Ground state of a quantum graph with one independent loop and seven Dirichlet ends

The wires are AB, AC, BD, CE, DK, EF, EH, FG, FI, HK, IJ, AO, BO, CO, DO, HO, IO, KO of length 1. On each, the Hamiltonian is −d²/dx². At an end marked O, ψ = 0. At the vertices A to K, ψ is continuous and its outgoing slopes add up to zero. Bound the lowest level λ₁.

Bounds are rounded outwards (lower ones down, upper ones up), and the tabulated energies are rounded up. Gaps come from the printed bounds.

The total length is 18, and cutting FG or IJ would isolate a part from O, so rearrangement onto an interval with one free end gives λ₁ ≥ π²/1296 ≥ 0.00761.

The torsion function w solves −w″ = 1. Its vertex values, named after the vertices, obey Σ(own − neighbour's)/ℓ = Σℓ/2, summed over a vertex's wires, of lengths ℓ:

6A − 2B − 2C = 3
−2A + 6B − 2D = 3
−2A + 6C − 2E = 3
−2B + 6D − 2K = 3
−2C + 6E − 2F − 2H = 3
−2E + 6F − 2G − 2I = 3
−2F + 2G = 1
−2E + 6H − 2K = 3
−2F + 6I − 2J = 3
−2I + 2J = 1
−2D − 2H + 6K = 3

So (A, B, C, D, E, F, G, H, I, J, K) = (219, 201, 273, 201, 417, 522, 583, 273, 383, 444, 219)/122.

wire | ℓ | w, with x from the first end | maximum | ∫w | ∫w²
AB | 1 | 219/122 + 43x/122 − x²/2 | 1.857 at x = 43/122 | 1.8046 | 3.260
AC | 1 | 219/122 + 115x/122 − x²/2 | 2.239 at x = 115/122 | 2.0997 | 4.427
BD | 1 | 201/122 + x/2 − x²/2 | 1.773 at x = 1/2 | 1.7309 | 2.997
CE | 1 | 273/122 + 205x/122 − x²/2 | 3.418 at E | 2.9112 | 8.593
DK | 1 | 201/122 + 79x/122 − x²/2 | 1.857 at x = 79/122 | 1.8046 | 3.260
EF | 1 | 417/122 + 83x/61 − x²/2 | 4.279 at F | 3.9317 | 15.521
EH | 1 | 417/122 − 83x/122 − x²/2 | 3.418 at E | 2.9112 | 8.593
FG | 1 | 261/61 + x − x²/2 | 4.779 at G | 4.6120 | 21.293
FI | 1 | 261/61 − 39x/61 − x²/2 | 4.279 at F | 3.7923 | 14.491
HK | 1 | 273/122 + 7x/122 − x²/2 | 2.239 at x = 7/122 | 2.0997 | 4.427
IJ | 1 | 383/122 + x − x²/2 | 3.639 at J | 3.4727 | 12.082
AO | 1 | 219/122 − 79x/61 − x²/2 | 1.795 at A | 0.9809 | 1.232
BO | 1 | 201/122 − 70x/61 − x²/2 | 1.648 at B | 0.9071 | 1.050
CO | 1 | 273/122 − 106x/61 − x²/2 | 2.238 at C | 1.2022 | 1.864
DO | 1 | 201/122 − 70x/61 − x²/2 | 1.648 at D | 0.9071 | 1.050
HO | 1 | 273/122 − 106x/61 − x²/2 | 2.238 at H | 1.2022 | 1.864
IO | 1 | 383/122 − 161x/61 − x²/2 | 3.139 at I | 1.6530 | 3.555
KO | 1 | 219/122 − 79x/61 − x²/2 | 1.795 at K | 0.9809 | 1.232

For a positive function, the least value of −w″/w is a lower bound (Barta), so λ₁ ≥ 1/max w ≥ 0.2092. As a trial state, w gives λ₁ ≤ ∫w/∫w² ≈ 39.004/110.79, at most 0.3521.

Grounding one more vertex (ψ = 0 there) gives a lowest level of at most λ₂. The new torsion function peaks at 4.519 for A, 4.658 for B, 4.009 for C, 4.658 for D, 5/2 for E, 13/8 for F, 2.475 for G, 4.009 for H, 124/45 for I, 3.783 for J and 4.519 for K. With F grounded it has A = 3/2, B = 3/2, C = 3/2, D = 3/2, E = 3/2, G = 1/2, H = 3/2, I = 1, J = 3/2, K = 3/2 and peaks on AB, on AC, on BD, on CE, on DK, on EH and on HK, so Barta gives λ₂ ≥ 0.615.

The energy of w is 39.004/110.79 ≈ 0.35205, and its variance is 18/110.79 − 0.35205² ≈ 0.03853. Temple's bound is 0.35205 − 0.03853/(0.615 − 0.35205), so λ₁ ≥ 0.2055, no better than Barta's 0.2092. Each further step solves −v″ = w and replaces w by v. The table gives its energy and variance, and Temple's bound both with λ₂ ≥ 0.615 and with λ₂ ≥ 0.747, which an exact count of levels proves.

step | upper | variance | lower, with 0.615 | with 0.747 | smaller gap/upper | time so far
1 | 0.352052 | 0.03853 | 0.2055 | 0.2544 | 28% | <1 ms
2 | 0.31605 | 0.00322 | 0.3052 | 0.3085 | 2.4% | 3 ms
3 | 0.31027 | 0.00052 | 0.3085 | 0.3090 | 0.41% | 5 ms
4 | 0.309308 | 8.5×10⁻⁵ | 0.30902 | 0.30911 | 0.064% | 8 ms